Temple's bound with a proved gap for a 12-site piece of the triangular lattice in the Hubbard model

The sites, with one orbital each, lie on a triangular grid:

 1   2   3   4
       5   6   7   8
             9  10  11
                  12

The 20 nearest-neighbour bonds are 1–2–3–4, 5–6–7–8, 9–10–11–12, 2–5, 3–5, 3–6, 4–6, 4–7, 6–9, 7–9, 7–10, 8–10, 8–11 and 10–12. The Hamiltonian is H = −t Σ hᵢⱼ + U Σ nᵢ↑nᵢ↓, where hᵢⱼ = Σσ (c†ᵢσ cⱼσ + h.c.) hops along a bond. Here t = 1 and U = 3, so energies are in units of t.

With six electrons and total spin 0, this finite lattice model has 15,730 multiplets, with energies E₀ ≤ E₁ ≤ …. We bound E₀ from both sides, using only products of the Hamiltonian with vectors.

Bounds are rounded outwards: lower ones (including Temple's ρ) down, and upper ones (the mean energies) up. Differences and percentages come from the printed numbers.

Temple's inequality says that a state with mean energy m and variance σ² gives E₀ ≥ m − σ²/(ρ − m), provided that m < ρ ≤ E₁. It follows from ⟨(H − E₀)(H − ρ)⟩ ≥ 0. A Ritz value for E₁ is an upper bound, so it can't serve as ρ. But the repulsion is positive, so no level Eⱼ falls as U grows, and at U = 0 all are known. The one-electron levels are −3.7915, −2.8016, −1.5665, −0.5799, −0.2599, 0, 0.7964, 1, 1.4712, 1.5871, 2 and 2.1448. Listing their occupations from the lowest up, the free singlets begin:

level | occupations | energy
E₀ | 222 | −16.3192
E₁ | 2211 | −15.3326
E₂ | 22101 | −15.0126
E₃ | 221001 | −14.7527
E₄ | 2202 | −14.3460
E₅ | 2121 | −14.0975

The free E₁ gives ρ = −15.333, but at U = 3 the best trial state has m = −14.502169, which is above it. So start from E₅ ≥ −14.098 and raise U in steps, with the start and the steps planned from the numerical low spectrum up to the final U. Eⱼ ≥ x means that at most j levels lie below x, so finding i of them in a window under x leaves at most j − i below the window, there and at all larger U. Residuals verify each value to 10⁻⁴ (0.4 s in all, without the planning).

U | known | eigenvalues found below that | conclusion
0.3 | E₅ ≥ −14.098 | −14.1204 | E₄ ≥ −14.121
0.85 | E₄ ≥ −14.121 | −14.1468 | E₃ ≥ −14.147
1.2 | E₃ ≥ −14.147 | −14.1683 | E₂ ≥ −14.169
1.6 | E₂ ≥ −14.169 | −14.1851 | E₁ ≥ −14.186

So ρ = −14.186 is valid at U = 3, whereas such a chain from E₃ or E₄ is estimated to end near −14.82 or −14.40. The trial states are Lanczos vectors grown from the free ground singlet, which has Σ⟨nᵢ↑nᵢ↓⟩ = 0.0124 + 0.1286 + 0.0806 + 0.0368 + 0.0639 + 0.0948 + 0.0971 + 0.0332 + 0.0344 + 0.1007 + 0.0897 + 0.0391 = 0.8113, and so m ≈ −16.3192 + 3×0.8113. The tridiagonal matrix begins with −13.89, −5.26, −1.12, −1.00, 2.49 on its diagonal and 2.20, 3.44, 6.42, 7.03 beside it. Lehmann's bound is Temple's for the vector of the same Krylov space that makes it highest. Widths are shares of the 0.617 that m gains in all.

Lanczos steps | m ≥ E₀ | σ² | ρ − m | Temple | width | Lehmann | width
0 | −13.885 | 4.86 | −0.301 | no bound | – | no bound | –
1 | −14.416 | 0.647 | 0.230 | −17.23 | 456% | −16.98 | 416%
2 | −14.469 | 0.178 | 0.283 | −15.10 | 102% | −14.96 | 80%
3 | −14.487 | 0.0852 | 0.301 | −14.78 | 47% | −14.67 | 30%
4 | −14.494 | 0.0450 | 0.308 | −14.65 | 25% | −14.572 | 13%
6 | −14.500 | 0.00827 | 0.314 | −14.527 | 4.4% | −14.515 | 2.4%
8 | −14.5017 | 0.00209 | 0.3157 | −14.5084 | 1.1% | −14.5050 | 0.53%
10 | −14.50206 | 0.000596 | 0.31606 | −14.5040 | 0.31% | −14.50291 | 0.14%
12 | −14.502148 | 0.000129 | 0.316148 | −14.50256 | 0.067% | −14.50236 | 0.034%
15 | −14.502169 | 0.000016 | 0.316169 | −14.502220 | 0.0083% | −14.502194 | 0.0041%

Taking E₀ ≈ −14.502169, after three steps the upper bound is off by 0.015 and Temple's by 0.28. The inequality allows the admixed states to sit at ρ, 0.316 above E₀, while their typical excitation energy σ²/(m − E₀) is 0.0852/0.015 ≈ 5.7. The numerical E₁ ≈ −13.472 in place of ρ would narrow Temple's last bracket by a factor of 3.26. Temple's last bound is −14.502220, and Lehmann's best gives −14.502194 ≤ E₀ ≤ −14.502169. This singlet is nondegenerate, with the next at least 0.316169 higher.